Quantum bond vibrations in a C₁₈H₁₂ skeleton with three five-membered rings and one six-membered ring

In a Su–Schrieffer–Heeger model without Coulomb terms, 18 π electrons in all, each of spin ½, move on 18 carbon atoms, bonded along 1–2–3–4–5–6–7–8–9–10–6, 2–18–17–16–4, 7–16, 9–11–12–13–14–15–11. The one-electron matrix h has −t on each of the 21 bonds, and each t is the coordinate of its own untruncated oscillator, with the potential (t − 1)²/κ and the quantum ω. In units of an unstrained bond's hopping, κ = 1 and ω = 0.1. Enclose the ground energy E, counted from the free oscillators' zero-point energy.

Bounds are rounded outwards (lower ones down, upper ones up), and both terms of a bond's energy are rounded so as to lower it. The tables' gaps come from the printed numbers.

At t = 1, det(x + h) = x(x² + x − 1)(x¹⁵ − x¹⁴ − 19x¹³ + 18x¹² + 142x¹¹ − 130x¹⁰ − 529x⁹ + 479x⁸ + 1023x⁷ − 942x⁶ − 954x⁵ + 934x⁴ + 307x³ − 373x² + 31x + 12). The occupied Hückel levels are −2.530, −2.201, −1.906, −1.457, −1.291, −0.936, −0.749, −0.618, −0.315, which before rounding give −24.008. A Lewis structure that doubles 2–18, 4–5, 6–10, 7–8, 9–11, 12–13, 14–15, 16–17, at t = 2, gives E ≤ −8·3 = −24.

At any geometry the electrons' energy is at least −tr|X|, with X = h − μ, and tr|X| ≤ tr(A + XA⁻¹X)/2 for every matrix A > 0. That is quadratic in the t's, so H lies above a set of softened harmonic oscillators. For μ = 0 and a diagonal A, each atom adds −A/2. A bond gains −ct², with c the mean of 1/A on its two atoms, and its ground energy is −c/(1 − κc) + (ω/2)(√(1 − κc) − 1).
A = 2.5, as in McClelland's bound, gives E ≥ −18·1.25 − 21(0.6667 + 0.0113) = −36.738. Better, take A = 1.8 on the one atom with one bond, 2.4 on the ten atoms with two bonds and 2.8 on the seven atoms with three bonds:
one bond of type 1–3: c = 115/252, 1 − κc = 137/252, energy −0.8395 − 0.0132
four bonds of type 2–2: c = 5/12, 1 − κc = 7/12, energy −0.7143 − 0.0119
twelve bonds of type 2–3: c = 65/168, 1 − κc = 103/168, energy −0.6311 − 0.0109
four bonds of type 3–3: c = 5/14, 1 − κc = 9/14, energy −0.5556 − 0.01
So E ≥ −(1·1.8 + 10·2.4 + 7·2.8)/2 − 1·0.8527 − 4·0.7262 − 12·0.642 − 4·0.5656 = −36.4239.

From above, relaxing the bonds to t = 1 + κp, with p the bond order, moves the levels to −3.87, −3.46, −3.03, −2.26, −2.12, −1.46, −1.33, −1.05, −0.63, at an elastic cost of 7.287. From the unrounded levels, that determinant gives E ≤ −31.163, and mixing in states with one phonon and one electron–hole pair gives E ≤ −31.257 (20 ms). The unrounded levels' HOMO–LUMO gap goes from 0.315 to 0.632. The tables give upper minus lower bound relative to the upper bound's gain over Hückel, here 7.249. The choice A = |X|, with μ at the Fermi level, makes the inequality exact at one geometry. At the relaxed one its diagonal is 1.44, 2.60, 1.98, 2.48, 1.94, 2.42, 2.36, 1.94, 2.41, 1.90, 2.32, 2.02, 2.07, 2.07, 2.02, 2.26, 2.21, 2.02. The first two rows are worked above, and the last bound is a separate certificate with a full matrix A.
A | E ≥ | gap
a number | −36.738 | 76%
by number of bonds | −36.4239 | 71%
|X| with every t ≈ 1.57 | no bound: the oscillators are unstable | undefined
|X| at the relaxed geometry | no bound: the oscillators are unstable | undefined
optimized (50 ms) | −31.756 | 6.9%

The optimized A leaves frequencies of 0.16 to 0.80 times ω. Against the determinant it loses 0.593, 18% of that in the potential's minimum and 82% in zero-point energy, while the phonon admixture gains 0.094. Uncertified:
bonds | Hückel p | relaxed t | mean t in the lower bound
1–2 | 0.69 | 1.76 | 1.73
2–3 | 0.50 | 1.44 | 1.45
2–18 | 0.48 | 1.44 | 1.43
3–4 | 0.68 | 1.75 | 1.70
4–5 | 0.48 | 1.35 | 1.41
4–16 | 0.46 | 1.47 | 1.46
5–6 | 0.65 | 1.79 | 1.71
6–7 | 0.44 | 1.35 | 1.35
6–10 | 0.51 | 1.39 | 1.47
7–8 | 0.63 | 1.73 | 1.70
7–16 | 0.48 | 1.44 | 1.45
8–9 | 0.54 | 1.43 | 1.46
9–10 | 0.64 | 1.76 | 1.65
9–11 | 0.39 | 1.34 | 1.42
11–12, 11–15 | 0.59 | 1.60 | 1.54
12–13, 14–15 | 0.66 | 1.67 | 1.70
13–14 | 0.63 | 1.62 | 1.55
16–17 | 0.57 | 1.56 | 1.55
17–18 | 0.73 | 1.76 | 1.75

one change | range of relaxed t | E ≥, relaxed A | E ≥, optimized A | E ≤ | gap
ω = 0.03 | as above | unstable | −31.401 | −31.192 | 2.9%
ω = 0.3 | as above | unstable | −32.645 | −31.415 | 17%
ω = 0.5 | as above | unstable | −33.426 | −31.547 | 25%
ω = 1 | as above | unstable | −35.147 | −31.808 | 43%
κ = 0.1 | 1.04 to 1.07 | −24.790 | −24.788 | −24.728 | 8.3%
κ = 0.2 | 1.08 to 1.15 | −25.569 | −25.563 | −25.449 | 7.9%
κ = 0.3 | 1.11 to 1.22 | −26.349 | −26.336 | −26.170 | 7.7%
κ = 1.2 | 1.39 to 1.98 | unstable | −33.333 | −32.729 | 6.9%
κ = 1.5 | 1.45 to 2.27 | unstable | −35.735 | −34.956 | 7.1%